Density-matrix bounds for FBS as F–B–S bends, (8e, 8o)

The model geometry is linear, with these bond lengths in Å: B–F 1.28; B–S 1.61. From there the angle F–B–S is set to θ = 90°, 105°, 120°, 135°, 150°, 165° and 180°. At each point H is the Coulomb Hamiltonian of 8 electrons in the 8 natural orbitals of a ¹A′ CASSCF/def2-SVP solution, with 11 inner orbitals (9 a′, 2 a″) kept full. This finite model is defined by its integrals in double precision, and its lower bounds say nothing about the continuum.

Orbitals at 165° (Cs labels; main atomic weights):
1 (a′): σ(B–F); F 2p 73%, B 2p 12%
2 (a′): σ(B–S); S 3p 72%, B 2p 14%
3 (a″): π(B–S); S 3p 76%, B 2p 22%
4 (a′): in-plane π(B–S); S 3p 69%, B 2p 17%
5 (a′): in-plane π*(B–S); B 2p 55%, S 3p 23%, non-valence 15%
6 (a″): π*(B–S); B 2p 58%, S 3p 21%, non-valence 17%
7 (a′): σ*(B–S); B 2s 32%, S 3p 27%, non-valence 25%
8 (a′): σ*(B–F); B 2p 35%, B 2s 12%, F 2p 10%, non-valence 31%

E(θ) is H's lowest singlet eigenvalue, in millihartree (mEh) from −521.498 hartree. The correlation energy will mean its depth below the restricted Hartree–Fock solution of H that is reached from Φ, the closed-shell determinant of these orbitals with most weight in that state. How do the lower bounds hold up along this path, and do MP2 or coupled cluster fall below them?

Energy bounds are rounded outwards (lower ones down, upper ones up), and MP2, CCSD and CCSD(T) energies towards E. The bounds' gaps, and the percentages that follow, come from the printed numbers.

⟨H⟩ is linear in the one- and two-electron density matrices (the moments), so its minimum under conditions that every state obeys is a lower bound, here certified in interval arithmetic. The minimizing moments are called the optimum. With annihilators a, occupations n = a†a and their total N, ⟨B†B⟩ ≥ 0 for any linear combination B of monomials aa (D), a†a† (Q) or a†a (G). For aaa (T1) or a†aa (T2), the three-electron terms cancel in ⟨B†B + BB†⟩ ≥ 0. The moments are spin-invariant, and obey the sum rules ⟨X(N − 8)⟩ = ⟨XS_z⟩ = 0 for X = 1 or a†a.

Full CI gives the trial state Ψ (¹A′), which is numerically exact, so the gaps below are the lower bounds' own slack.
θ | natural occupations | weight of Φ | correlation energy | E ≤
90° | 1.99 1.98 1.98 1.36 0.64 0.03 0.02 0.01 | 0.66 | 141 | 101.043
105° | 1.99 1.98 1.96 1.85 0.15 0.04 0.02 0.01 | 0.89 | 104 | 31.614
120° | 1.99 1.98 1.96 1.92 0.08 0.04 0.02 0.01 | 0.93 | 94.9 | −20.743
135° | 1.99 1.98 1.96 1.94 0.06 0.04 0.02 0.01 | 0.94 | 90.9 | −54.536
150° | 1.99 1.97 1.96 1.95 0.05 0.04 0.02 0.01 | 0.94 | 88.5 | −75.536
165° | 1.99 1.97 1.97 1.96 0.04 0.04 0.02 0.01 | 0.94 | 87.2 | −86.985
180° | 1.99 1.97 1.97 1.97 0.04 0.04 0.03 0.01 | 0.94 | 86.7 | −90.603

Lower bounds, with each gap as a share of the correlation energy:
θ | DQ | DQG | DQG+T1 | DQG+T1+T2
90° | −263 (258%) | 90.00 (7.8%) | 96.72 (3.1%) | 100.749 (0.21%)
105° | −363 (379%) | 21.37 (9.9%) | 27.41 (4.0%) | 31.182 (0.42%)
120° | −397 (396%) | −29.50 (9.2%) | −23.90 (3.3%) | −21.090 (0.37%)
135° | −422 (404%) | −62.74 (9.0%) | −57.20 (2.9%) | −54.847 (0.34%)
150° | −440 (412%) | −83.46 (9.0%) | −77.90 (2.7%) | −75.831 (0.33%)
165° | −451 (417%) | −94.81 (9.0%) | −89.15 (2.5%) | −87.274 (0.33%)
180° | −455 (420%) | −98.42 (9.0%) | −92.69 (2.4%) | −90.890 (0.33%)
mean seconds | 0.2 | 0.3 | 0.6 | 4.9

Next is the DQG optimum, uncertified. An eigenvalue is the least value of a condition's mean square over B with coefficients of norm 1 (– if above −10⁻⁵).
θ | DQG gap | largest difference from Ψ's occupations | T1 eigenvalue | T2 eigenvalue | gap closed by T1
90° | 11.043 | 0.012 | −0.0078 | −0.012 | 61%
105° | 10.244 | 0.021 | −0.0080 | −0.013 | 59%
120° | 8.757 | 0.012 | −0.0086 | −0.012 | 64%
135° | 8.204 | 0.0087 | −0.0087 | −0.012 | 68%
150° | 7.924 | 0.0066 | −0.0088 | −0.012 | 70%
165° | 7.825 | 0.0074 | −0.0089 | −0.012 | 72%
180° | 7.817 | 0.0078 | −0.0090 | −0.012 | 73%

At 90°, where the DQG gap is largest in mEh, Ψ has the leading weights |22220000⟩ 0.661, |22202000⟩ 0.306, |21120110⟩ 0.0054 (digits are occupations of that point's natural orbitals, in order). The DQG optimum violates T1, for example on orbitals 2 [π(B–S)], 3 [σ(B–S)], 6 [π*(B–F, B–S)] and 7 [partly outer]. Take B₁ = a₇↑a₃↓a₂↑ and B₂ = a₆↑a₂↓a₂↑ (braces are anticommutators).
rounded mean of | Ψ | DQG
{B₁†, B₁} = n₂↑n₃↓n₇↑ + (1−n₂↑)(1−n₃↓)(1−n₇↑) = 1 − n₂↑ − n₃↓ − n₇↑ + n₂↑n₃↓ + n₂↑n₇↑ + n₃↓n₇↑ | 0.0043 | 0.0060
{B₂†, B₂} = n₂↑n₂↓n₆↑ + (1−n₂↑)(1−n₂↓)(1−n₆↑) | 0.0037 | 0.0002
{B₁†, B₂} = [n₂↑ + (1−n₂↑)]a†₃↓a†₇↑a₆↑a₂↓ = a†₃↓a†₇↑a₆↑a₂↓ | 0.0033 | 0.0053
In the last column the cross term's size exceeds the Cauchy–Schwarz limit √(0.0060×0.0002) = 0.0011. For B = B₁ − B₂, ⟨B†B + BB†⟩ = 0.0060 + 0.0002 − 2×0.0053 = −0.0044, against 0.0014 in Ψ. Alone, this 2×2 block gives E ≥ 90.27, closing 2.4% of the gap.

That optimum also violates T2, for example on orbitals 2 [π(B–S)], 3 [σ(B–S)], 6 [π*(B–F, B–S)] and 7 [partly outer]. Take B₁ = a†₃↓a₆↑a₃↑ and B₂ = a†₂↓a₇↑a₃↑.
rounded mean of | Ψ | DQG
{B₁†, B₁} = n₃↑(1−n₃↓)n₆↑ + (1−n₃↑)n₃↓(1−n₆↑) = n₃↓ − n₃↑n₃↓ + n₃↑n₆↑ − n₃↓n₆↑ | 0.0048 | 0.0052
{B₂†, B₂} = (1−n₂↓)n₃↑n₇↑ + n₂↓(1−n₃↑)(1−n₇↑) | 0.0042 | 0.0012
{B₁†, B₂} = −[n₃↑ + (1−n₃↑)]a†₂↓a†₆↑a₇↑a₃↓ = −a†₂↓a†₆↑a₇↑a₃↓ | −0.0033 | −0.0053
In the last column the cross term's size exceeds the Cauchy–Schwarz limit √(0.0052×0.0012) = 0.0025. For B = B₁ + B₂, ⟨B†B + BB†⟩ = 0.0052 + 0.0012 − 2×0.0053 = −0.0042, against 0.0024 in Ψ. Alone, this 2×2 block gives E ≥ 90.16, closing 1.4% of the gap.

At 165°, Ψ has the leading weights |22220000⟩ 0.944, |22111100⟩ 0.0080, |22202000⟩ 0.0077. The DQG optimum violates T1, for example on orbitals 2 [σ(B–S)], 3 [π(B–S)], 4 [in-plane π(B–S)], 5 [in-plane π*(B–S)], 6 [π*(B–S)] and 7 [σ*(B–S)]. Take B₁ = a₆↑a₄↓a₄↑, B₂ = a₇↑a₃↑a₂↓ and B₃ = a₅↓a₄↑a₃↑, with {B₁†, B₂} = 0.
rounded mean of | Ψ | DQG
{B₁†, B₁} = n₄↑n₄↓n₆↑ + (1−n₄↑)(1−n₄↓)(1−n₆↑) = 1 − n₄↑ − n₄↓ − n₆↑ + n₄↑n₄↓ + n₄↑n₆↑ + n₄↓n₆↑ | 0.0213 | 0.0207
{B₂†, B₂} = n₂↓n₃↑n₇↑ + (1−n₂↓)(1−n₃↑)(1−n₇↑) | 0.0090 | 0.0088
{B₃†, B₃} = n₃↑n₄↑n₅↓ + (1−n₃↑)(1−n₄↑)(1−n₅↓) | 0.0094 | 0.0054
{B₁†, B₃} = −[n₄↑ + (1−n₄↑)]a†₄↓a†₆↑a₅↓a₃↑ = −a†₄↓a†₆↑a₅↓a₃↑ | −0.0096 | −0.0107
{B₂†, B₃} = −[n₃↑ + (1−n₃↑)]a†₂↓a†₇↑a₅↓a₄↑ = −a†₂↓a†₇↑a₅↓a₄↑ | 0.0040 | 0.0061
For B = B₁ − B₂ + 2B₃, the last column gives ⟨B†B + BB†⟩ = 0.0207 + 0.0088 + 4×0.0054 − 4×0.0107 − 4×0.0061 = −0.0161, against 0.0135 in Ψ. Alone, this 3×3 block gives E ≥ −94.58, closing 2.9% of the gap.

That optimum also violates T2, for example on orbitals 3 [π(B–S)], 5 [in-plane π*(B–S)] and 6 [π*(B–S)]. Take B₁ = a†₅↓a₆↑a₃↓ and B₂ = a†₅↑a₆↑a₃↑.
rounded mean of | Ψ | DQG
{B₁†, B₁} = n₃↓(1−n₅↓)n₆↑ + (1−n₃↓)n₅↓(1−n₆↑) = n₅↓ − n₃↓n₅↓ + n₃↓n₆↑ − n₅↓n₆↑ | 0.0102 | 0.0047
{B₂†, B₂} = n₃↑(1−n₅↑)n₆↑ + (1−n₃↑)n₅↑(1−n₆↑) | 0.0036 | −0.0007
{B₁†, B₂} = −[n₆↑ + (1−n₆↑)]a†₃↓a†₅↑a₅↓a₃↑ = −a†₃↓a†₅↑a₅↓a₃↑ | −0.0014 | −0.0036
The last column's −0.0007 for B₂ is already impossible, and the cross term makes it worse. For B = B₁ + 2B₂, ⟨B†B + BB†⟩ = 0.0047 − 4×0.0007 − 4×0.0036 = −0.0125, against 0.0190 in Ψ. Alone, this 2×2 block gives E ≥ −94.71, closing 1.3% of the gap.

At 180°, Ψ has the leading weights |22220000⟩ 0.945, |22111100⟩ 0.0099, |21121010⟩ 0.0074. The DQG optimum violates T1, for example on orbitals 3, 4 [π(B–S)] and 5, 6 [π*(B–S)]. Take B₁ = a₅↑a₄↓a₄↑ and B₂ = a₆↓a₄↑a₃↑.
rounded mean of | Ψ | DQG
{B₁†, B₁} = n₄↑n₄↓n₅↑ + (1−n₄↑)(1−n₄↓)(1−n₅↑) = 1 − n₄↑ − n₄↓ − n₅↑ + n₄↑n₄↓ + n₄↑n₅↑ + n₄↓n₅↑ | 0.0209 | 0.0202
{B₂†, B₂} = n₃↑n₄↑n₆↓ + (1−n₃↑)(1−n₄↑)(1−n₆↓) | 0.0100 | 0.0035
{B₁†, B₂} = −[n₄↑ + (1−n₄↑)]a†₄↓a†₅↑a₆↓a₃↑ = −a†₄↓a†₅↑a₆↓a₃↑ | −0.0106 | −0.0120
In the last column the cross term's size exceeds the Cauchy–Schwarz limit √(0.0202×0.0035) = 0.0084. For B = B₁ + 2B₂, ⟨B†B + BB†⟩ = 0.0202 + 4×0.0035 − 4×0.0120 = −0.0138, against 0.0185 in Ψ. Alone, this 2×2 block gives E ≥ −98.24, closing 2.3% of the gap.

MP2, CCSD (iterated from the CISD amplitudes) and CCSD(T) are floating-point values for the same H, on the restricted Hartree–Fock solution that Φ relaxes to. A value below a lower bound is marked with the first rung that shows it. Unmarked values lie above E.
θ | HOMO–LUMO gap (hartree) | MP2 | CCSD | CCSD(T)
90° | 0.28 | 155.1 | 102.92 | 100.29 < DQG+T1+T2
105° | 0.40 | 52.5 | 34.3 | 32.21
120° | 0.50 | −6.1 | −18.87 | −20.15
135° | 0.56 | −41.9 | −53.17 | −54.02
150° | 0.62 | −63.8 | −74.43 | −75.07
165° | 0.66 | −75.7 | −86.01 | −86.54
180° | 0.67 | −79.5 | −89.67 | −90.17
CCSD(T) is below this H's exact energy at 90°, by at least 100.749 − 100.29 = 0.459 mEh (0.33% of the correlation energy).

One point's lower bound and another's upper bound enclose E(90°) − E(180°), which the trial energies put at 191.646.
conditions | at least | at most | width over that
DQG | 90.00 − (−90.603) = 180.603 | 101.043 − (−98.42) = 199.463 | 9.8%
DQG+T1 | 96.72 − (−90.603) = 187.323 | 101.043 − (−92.69) = 193.733 | 3.3%
DQG+T1+T2 | 100.749 − (−90.603) = 191.352 | 101.043 − (−90.890) = 191.933 | 0.30%
DQG+T1 proves that 180° is the lowest of these points in this orbital space, whereas DQG cannot rule out 165°.